Handy–Bessis bounds for a superconducting island with Josephson energy −30 cos φ − cos 2φ + 1.2 cos 3φ − 0.4 sin 3φ

A superconducting island has H = 4n² + V in units of its charging energy e²/2C, with V = −30 cos φ − cos 2φ + 1.2 cos 3φ − 0.4 sin 3φ. The phase φ has period 2π, and n = −i d/dφ counts Cooper pairs, with no cut-off. V has a local minimum of −29.8 at φ ≈ 0.0511; a local maximum of 27.8 at φ ≈ −3.07. Bound the lowest level, E₀.

Bounds, including derived ones, are rounded outwards (lower ones down, upper ones up). Widths come from the printed numbers.

The lowest state has no node, so cₜ = ∫ψ cos tφ dφ and sₜ = ∫ψ sin tφ dφ are the moments of a positive measure. For a test function h, (H − E)h = R with
  R = −4h″ + (−30 cos φ − cos 2φ + 1.2 cos 3φ − 0.4 sin 3φ − E)h.
At E = E₀, ∫Rψ dφ = 0. Taking h = cos tφ and sin tφ gives
  0.6cₜ₊₃ − 0.5cₜ₊₂ − 15cₜ₊₁ + [4t² − E]cₜ − 15cₜ₋₁ − 0.5cₜ₋₂ + 0.6cₜ₋₃ − 0.2sₜ₊₃ + 0.2sₜ₋₃ = 0
  0.2cₜ₊₃ − 0.2cₜ₋₃ + 0.6sₜ₊₃ − 0.5sₜ₊₂ − 15sₜ₊₁ + [4t² − E]sₜ − 15sₜ₋₁ − 0.5sₜ₋₂ + 0.6sₜ₋₃ = 0
With c₀ = 1, in terms of E, c₁, s₁, c₂, s₂ and c₃,
  s₃ = −2.5E − 75c₁ − 2.5c₂ + 3c₃
  s₄ = −7.5 − 1.875E − 54.5c₁ − 0.5Ec₁ − 6.75s₁ + 1.5Es₁ − 8.775c₂ + 23.3s₂ + 2c₃
  c₄ = 22.5 − 0.625E − 24c₁ + 1.5Ec₁ − 2.25s₁ + 0.5Es₁ + 21.075c₂ + 8.1s₂ + 1.5c₃
  s₅ = −11.5 − 57.5E − 1729.275c₁ − 0.75Ec₁ + 18.8s₁ + Es₁ − 60.1c₂ − 0.5Ec₂ − 8.55s₂ + 1.5Es₂ + 61.125c₃
  c₅ = (1260 − 1575E − 45794c₁ + 80Ec₁ + 378s₁ + 60Es₁ − 2331c₂ + 120Ec₂ + 312s₂ + 40Es₂ + 3730c₃)/80

Their Toeplitz matrix must be positive. Where that fails, some h has R > 0, which the integral above forbids at E₀. At E = −23.1,
  h = 5.9 + 6.4 cos φ + 0.9 sin φ + 3 cos 2φ − 0.4 sin 2φ + cos 3φ + 0.3 sin 3φ
  h″ = −6.4 cos φ − 0.9 sin φ − 12 cos 2φ + 1.6 sin 2φ − 9 cos 3φ − 2.7 sin 3φ
  R = 39.33 − 50.38 cos φ + 30.33 sin φ + 4.06 cos 2φ − 35.46 sin 2φ + 17.98 cos 3φ + 20.92 sin 3φ − 12.48 cos 4φ − 5.04 sin 4φ + 1.22 cos 5φ − 0.99 sin 5φ + 0.66 cos 6φ − 0.02 sin 6φ
R is positive, with minimum 0.19 at φ ≈ 0.120. As h > 0 too, the local energy E + R/h exceeds E, and E₀ > −23.1 (Barta).
At E = −22.4,
  h = −3 − 7.5 cos φ − 0.2 sin φ − 2 cos 2φ + 0.2 sin 2φ − cos 3φ − 0.2 sin 3φ
  h″ = 7.5 cos φ + 0.2 sin φ + 8 cos 2φ − 0.8 sin 2φ + 9 cos 3φ + 1.8 sin 3φ
  R = 45.74 − 74.99 cos φ − 8 sin φ + 49.24 cos 2φ + 15.3 sin 2φ − 28.25 cos 3φ − 13.38 sin 3φ + 11.46 cos 4φ + 4.28 sin 4φ − 0.66 cos 5φ + 0.62 sin 5φ − 0.64 cos 6φ + 0.08 sin 6φ
R is positive, with minimum 0.52 at φ ≈ 0.631. Here h changes sign at φ ≈ −1.80 and 1.91. Kept only where h < 0, so that hR < 0, the test function is a trial state of energy below E, so E₀ < −22.4.
The table has the best bounds found as more moments are used, each with an exactly checked h. Diagonalization guides the search for E. The interval's width is relative to the first excitation energy, E₁ − E₀ ≈ 14.2.

moments up to | matrix size | E₀ | width | seconds
harmonic 4 | 5 | [−28.0, 1.1] | 2.0 | 0.04
harmonic 6 | 7 | [−23.02, −22.52] | 0.035 | 0.04
harmonic 8 | 9 | [−22.762, −22.723] | 0.0027 | 0.05
harmonic 10 | 11 | [−22.74440, −22.74391] | 3.5×10⁻⁵ | 0.08
harmonic 12 | 13 | [−22.744168, −22.744147] | 1.5×10⁻⁶ | 0.1
harmonic 14 | 15 | [−22.7441572, −22.7441569] | 2.1×10⁻⁸ | 0.2

Let E* be the lowest level for V = −15 cos φ − cos 2φ + 1.2 cos 3φ − 0.4 sin 3φ. With test functions h,
  R = −4h″ + (−15 cos φ − cos 2φ + 1.2 cos 3φ − 0.4 sin 3φ − E)h
  0.6cₜ₊₃ − 0.5cₜ₊₂ − 7.5cₜ₊₁ + [4t² − E]cₜ − 7.5cₜ₋₁ − 0.5cₜ₋₂ + 0.6cₜ₋₃ − 0.2sₜ₊₃ + 0.2sₜ₋₃ = 0
  0.2cₜ₊₃ − 0.2cₜ₋₃ + 0.6sₜ₊₃ − 0.5sₜ₊₂ − 7.5sₜ₊₁ + [4t² − E]sₜ − 7.5sₜ₋₁ − 0.5sₜ₋₂ + 0.6sₜ₋₃ = 0
  s₃ = −2.5E − 37.5c₁ − 2.5c₂ + 3c₃
  s₄ = −3.75 − 1.875E − 26.375c₁ − 0.5Ec₁ − 6.75s₁ + 1.5Es₁ − 5.025c₂ + 12.05s₂ + 2c₃
  c₄ = 11.25 − 0.625E − 14.625c₁ + 1.5Ec₁ − 2.25s₁ + 0.5Es₁ + 9.825c₂ + 4.35s₂ + 1.5c₃
At E = −10.4,
  h = 76.8 + 80 cos φ + 3 sin φ + 30 cos 2φ + cos 3φ + 2 sin 3φ
  h″ = −80 cos φ − 3 sin φ − 120 cos 2φ − 9 cos 3φ − 18 sin 3φ
  R = 183.92 − 247.5 cos φ + 37.7 sin φ + 155.1 cos 2φ − 55.3 sin 2φ − 126.44 cos 3φ + 60.58 sin 3φ + 26.1 cos 4φ − 29.2 sin 4φ + 17.5 cos 5φ − 7 sin 5φ + cos 6φ + sin 6φ
R is positive, with minimum 1.2 at φ ≈ 0.266. Also h > 0, so E* > −10.4.
At E = −9.7,
  h = −21.5 − 32 cos φ − 10 cos 2φ − cos 3φ − 0.5 sin 3φ
  h″ = 32 cos φ + 40 cos 2φ + 9 cos 3φ + 4.5 sin 3φ
  R = 35.95 − 30.4 cos φ + 2.25 sin φ − 7.2 cos 2φ + 10.15 sin 2φ + 19.5 cos 3φ − 14.25 sin 3φ − 6.7 cos 4φ + 10.15 sin 4φ − 5.5 cos 5φ + 2.25 sin 5φ − 0.7 cos 6φ − 0.1 sin 6φ
R is positive, with minimum 2.0 at φ ≈ −1.22. Here h changes sign at φ ≈ −2.24 and 2.34, so E* < −9.7.
Moments up to harmonic 14 put E* in [−10.0384097, −10.0384094], and E* − E₀ in [12.7057472, 12.7057478].